Ground-state phase diagram of the Ising model on the two-sublattice honeycomb lattice

The infinite two-sublattice honeycomb lattice consists of the integer points (x, y) with x − y ≡ 1 (type A) or 2 (type B) mod 3, with metric R² = x² + xy + y². Each site has a spin σ = ±1, and H = Σ J σᵢσⱼ, counting each pair once, with couplings labelled by symmetry class.

class | R² | example | pairs per site
1 | 1 | (1,0) to (0,1), A–B | 3/2
2′ | 3 | (2,0) to (0,1), B–B | 3/2
4 | 7 | (−2,0) to (0,1), A–B | 3

Bound the ground-state energy per site, E₀, for all real J₁, J₂′ and J₄.

With spatial averages C = ⟨σᵢσⱼ⟩, the energy per site is E = (3/2)J₁C₁ + (3/2)J₂′C₂′ + 3J₄C₄. An inequality that holds in every state of a small cluster can be averaged over all the cluster's symmetry images. That makes it a linear constraint on these moments in any configuration, periodic or not. Below, a, b, c, … are the values on a cluster's sites, in order, and brackets give the classes of their pairs.

On the triangle a (1,0), b (2,0), c (0,1) [ab, ac in class 1; bc in 2′], ⟨(b+c−a)²⟩ = 3 − 4C₁ + 2C₂′ ≥ 1, as the sum is odd, so L₁ = 1 − 2C₁ + C₂′ ≥ 0.
On the triangle a (−1,0), b (0,1), c (0,2) [bc in 1; ab in 2′; ac in 4], (a−b+c)² ≥ 1 gives L₂ = 1 − C₁ − C₂′ + C₄ ≥ 0.
On (2,0), (0,1), (1,3) [ab in 2′; ac, bc in 4], (a+b−c)² ≥ 1 gives L₃ = 1 + C₂′ − 2C₄ ≥ 0.
On the sites of L₃, (a+b+c)² ≥ 1 gives L₄ = 1 + C₂′ + 2C₄ ≥ 0.
On (1,−1), (2,0), (0,1) [all pairs in class 2′], (a+b+c)² ≥ 1 gives L₅ = 1 + 3C₂′ ≥ 0.
On the sites of L₂, (b+c−a)² ≥ 1 gives L₆ = 1 + C₁ − C₂′ − C₄ ≥ 0.
On the sites of L₁, (a+b+c)² ≥ 1 gives L₇ = 1 + 2C₁ + C₂′ ≥ 0.
On a cluster of 16 sites, optimized weights (not listed), checked on all 2¹⁶ states, give L₈ = 7 − 8C₁ + C₂′ + 8C₄ ≥ 0.
On a cluster of 16 sites, optimized weights (not listed), checked on all 2¹⁶ states, give L₉ = 7 + 8C₁ + C₂′ − 8C₄ ≥ 0.

These enclose a polytope with 12 vertices. As E is linear, its least value at a vertex bounds E₀ from below.

vertex | k with Lₖ = 0 | C₁ | C₂′ | C₄ | E
I | 1, 2, 3, 6 | 1 | 1 | 1 | (3J₁ + 3J₂′ + 6J₄)/2
II | 2, 4, 6, 7 | −1 | 1 | −1 | (3J₂′ − 3J₁ − 6J₄)/2
III | 1, 3, 5 | 1/3 | −1/3 | 1/3 | (J₁ − J₂′ + 2J₄)/2
IV | 4, 5, 7 | −1/3 | −1/3 | −1/3 | (−J₁ − J₂′ − 2J₄)/2
V | 2, 4, 8 | 1/3 | 1/9 | −5/9 | (3J₁ + J₂′ − 10J₄)/6
VI | 3, 6, 9 | −1/3 | 1/9 | 5/9 | (J₂′ + 10J₄ − 3J₁)/6
VII | 1, 4, 5 | 1/3 | −1/3 | −1/3 | (J₁ − J₂′ − 2J₄)/2
VIII | 3, 5, 7 | −1/3 | −1/3 | 1/3 | (2J₄ − J₁ − J₂′)/2
IX | 1, 2, 8 | 5/9 | 1/9 | −1/3 | (5J₁ + J₂′ − 6J₄)/6
X | 6, 7, 9 | −5/9 | 1/9 | 1/3 | (J₂′ + 6J₄ − 5J₁)/6
XI | 1, 4, 8 | 3/7 | −1/7 | −3/7 | (9J₁ − 3J₂′ − 18J₄)/14
XII | 3, 7, 9 | −3/7 | −1/7 | 3/7 | (18J₄ − 9J₁ − 3J₂′)/14

Periodic structures realize these:
I: σ = +1 everywhere.
II: σ = −1 on type A and σ = +1 on type B.
III: σ = −1 only where x − y ≡ 1, 2 mod 6 (4-site cell).
IV: σ = −1 only where x + y ≡ 0 mod 2 (4-site cell).
V: σ = −1 only where x − y ≡ 1, 2, 8 mod 9 (6-site cell).
VI: σ = −1 only where x − y ≡ 1, 5 mod 9 (6-site cell).
VII: σ = −1 only where y ≡ 0, 1 mod 4 (8-site cell).
VIII: σ = −1 only where 4x − y ≡ 1, 2, 4, 11 mod 12 (8-site cell).
IX: σ = −1 only where x + y ≡ 0, 1, 2 mod 6 (12-site cell).
X: σ = −1 only at (0,−1), (1,0), (2,0), (−1,1), (1,2), (0,4), with periods (3,−3), (3,3) (12-site cell).
XI: σ = +1 only where 4x − y ≡ 1, 2, 5, 7, 10, 11 mod 21 (14-site √7×√7 cell).
XII: σ = −1 only where 4x − y ≡ 1, 2, 8, 10, 13, 16, 20 mod 21 (14-site √7×√7 cell).

As all 12 are realized, the bound is always exact. A realized vertex is a ground state wherever no adjacent vertex (in brackets) is lower, for example:
VI: 3J₁ + 2J₂′ + 2J₄ ≥ 0 (I), J₁ + 2J₄ ≤ 0 (X), 3J₁ + 8J₂′ + 8J₄ ≤ 0 (XII).
VII: J₄ ≥ 0 (III), J₁ ≤ 0 (IV), J₁ + 2J₂′ ≥ 2J₄ (XI).
VIII: J₁ ≥ 0 (III), J₄ ≤ 0 (IV), 2J₂′ + 2J₄ ≥ J₁ (XII).
IX: J₁ + 2J₂′ + 6J₄ ≥ 0 (I), J₁ + 2J₄ ≤ 0 (V), 2J₁ + 4J₂′ + 3J₄ ≤ 0 (XI).
X: 2J₂′ ≥ J₁ + 6J₄ (II), J₁ + 2J₄ ≥ 0 (VI), 2J₁ + 3J₄ ≥ 4J₂′ (XII).
XI: 8J₂′ ≥ 3J₁ + 8J₄ (V), 2J₄ ≥ J₁ + 2J₂′ (VII), 2J₁ + 4J₂′ + 3J₄ ≥ 0 (IX).
XII: 3J₁ + 8J₂′ + 8J₄ ≥ 0 (VI), J₁ ≥ 2J₂′ + 2J₄ (VIII), 4J₂′ ≥ 2J₁ + 3J₄ (X).

The last table starts from the box in which each moment has its own range, and admits the Lₖ by cluster size. It counts the region's vertices and those that a structure realizes. The searches whose results were kept took 2 s.

inequalities | vertices | realized | relative volume
none | 8 | 2 | 6.49
up to 3 sites | 8 | 6 | 1.002
up to 16 sites | 12 | 12 | 1.000